Certifying the spin gap of a C₁₂H₁₂ hydrocarbon with one pentagon in the Hubbard model

The molecule is C₁₂H₁₂, with the SMILES C=CC=C1C(C=C)=CC=C1C=C. Its 12 carbons, numbered in that order, have one π orbital each, and the 12 bonds are 1–2–…–7, 8–9–10–11–12, 4–10 and 5–8. The Hamiltonian is H = −t Σ hᵢⱼ + U Σ nᵢ↑nᵢ↓, where hᵢⱼ = Σσ (c†ᵢσ cⱼσ + h.c.) hops along a bond. Here t = 1 and U = 3, so energies are in units of t.

For 12 π electrons in this finite lattice model, E(S) is the lowest energy with total spin S. Which spin lies lowest, and by how much?

Bounds are rounded outwards (lower ones down, upper ones up). Gaps and ratios come from the rounded numbers.

The Hückel levels are −2.357, −1.532, −1.519, −1, −0.741, −0.347, 0.141, 0.850, 1, 1.446, 1.879 and 2.181, so 12 free electrons close a shell below a gap of 0.488. Atom by atom, the frontier orbitals are (0, 0, 0, 0, 0.41, −0.16, −0.46, 0.30, −0.30, −0.41, 0.16, 0.46) at −0.347 and (0.55, −0.08, −0.54, 0.15, 0.26, 0.04, −0.26, −0.23, −0.23, 0.26, 0.04, −0.26) at 0.141. The odd ring on atoms 4, 5, 8, 9 and 10 puts the graph outside Lieb's theorem. The table has the first four of the seven possible spins.

S | multiplets | free electrons | E(S) ≤ (Lanczos vector)
0 | 226,512 | −14.99 | −8.112
1 | 382,239 | −14.50 | −7.907
2 | 196,625 | −12.91 | −6.968
3 | 44,044 | −10.91 | −5.957

The trial states suggest Δ = E(1) − E(0) ≈ 0.205, but a positive lower bound on Δ needs a lower bound on E(1) above −8.112. We minimize ⟨H⟩ over moments for which ⟨A†B⟩ is a positive semidefinite matrix, and verify the dual solution in interval arithmetic. The sector enters as ⟨A†Z⟩ = 0 for Z = Σnᵢ − 12 and the total Sᶻ − S and S⁺, which annihilate a multiplet's top state. Moments are averaged over the symmetry (5↔10, 6↔11, 7↔12, 8↔9). Rung 0 draws A and B from 1, cᵢσ, nᵢ, nᵢ↑nᵢ↓, cᵢ↑cᵢ↓ and the spins Sᵢ, and each later rung adds a family, all together with adjoints, spin-rotated images and i ↔ j.

rung | added | moments | seconds | E(0) ≥ | E(1) ≥ | Δ ≥ | Δ ≤
0 | – | 278 and 506 | 0.6 | −14.814 | −14.443 | −6.331 | 6.907
1 | nᵢ↓cᵢ↑ on the 12 atoms | 388 and 726 | 0.9 | −9.100 | −8.739 | −0.627 | 1.193
2 | Sᶻᵢcⱼ↑ + S⁻ᵢcⱼ↓ on the 12 bonds | 774 and 1523 | 4.6 | −8.544 | −8.272 | −0.160 | 0.637
3 | Sᶻᵢcₖ↑ + S⁻ᵢcₖ↓ on the 15 pairs i, k two bonds apart | 1544 and 3225 | 28 | −8.366 | −8.162 | −0.050 | 0.459
4 | c†ᵢσ cⱼσ′ and cᵢσ cⱼσ′ on the 12 bonds | 1931 and 4244 | 55 | −8.361 | −8.157 | −0.045 | 0.454

No rung proves Δ > 0: the last leaves 0.250 between the bounds on E(1), which is 1.2 times the expected gap. The differences of each rung's two lower bounds, 0.361, 0.272, 0.204 and 0.204 from rung 1 on, are only estimates. At rung 2, a rotation-invariant mixture with only ⟨S²⟩ ≥ 2 has 774 moments and gives E(1) ≥ −8.570, a loss of 0.298. Keeping Sᶻ = 1 but dropping the condition on S⁺ gives −8.279, a loss of 0.007.

Some uncertified moments at rung 4, beside the symmetry-averaged trial states', are:

moment | S = 0, optimum | S = 0, trial | S = 1, optimum | S = 1, trial
⟨Sᶻ₁⟩ | 0.000 | 0.000 | 0.206 | 0.210
⟨Sᶻ₂⟩ | 0.000 | 0.000 | −0.046 | −0.091
⟨Sᶻ₃⟩ | 0.000 | 0.000 | 0.164 | 0.222
⟨Sᶻ₄⟩ | 0.000 | 0.000 | −0.016 | −0.105
⟨Sᶻ₅⟩ | 0.000 | 0.000 | 0.133 | 0.196
⟨Sᶻ₆⟩ | 0.000 | 0.000 | −0.036 | −0.079
⟨Sᶻ₇⟩ | 0.000 | 0.000 | 0.184 | 0.218
⟨Sᶻ₈⟩ | 0.000 | 0.000 | 0.065 | 0.046
⟨h₁₂⟩ | 1.359 | 1.450 | 1.250 | 1.336
⟨h₂₃⟩ | 0.940 | 0.829 | 1.029 | 0.965
⟨h₃₄⟩ | 1.213 | 1.329 | 1.035 | 1.021
⟨h₄₅⟩ | 0.778 | 0.672 | 0.871 | 0.897
⟨h₅₆⟩ | 0.884 | 0.792 | 0.961 | 0.956
⟨h₅₈⟩ | 1.095 | 1.255 | 0.849 | 0.693
⟨h₆₇⟩ | 1.384 | 1.449 | 1.291 | 1.315
⟨h₈₉⟩ | 1.035 | 0.870 | 1.242 | 1.408
electrons per orbital at −1.000 | 1.819 | 1.798 | 1.805 | 1.798
electrons per orbital at −0.741 | 1.734 | 1.701 | 1.695 | 1.768
electrons per orbital at −0.347 | 1.496 | 1.682 | 1.151 | 1.023
electrons per orbital at 0.141 | 0.560 | 0.403 | 0.894 | 0.985

For other values of U the first rungs give these lower bounds on Δ.

U | E(0) ≤ | E(1) ≤ | difference | rung 1 | rung 2
1 | −12.203 | −11.840 | 0.363 | 0.174 | 0.277
2 | −9.911 | −9.641 | 0.270 | −0.269 | 0.035
4 | −6.747 | −6.583 | 0.164 | −0.845 | −0.277
8 | −3.847 | −3.756 | 0.091 | −0.937 | −0.329
16 | −2.003 | −1.955 | 0.048 | −0.626 | −0.200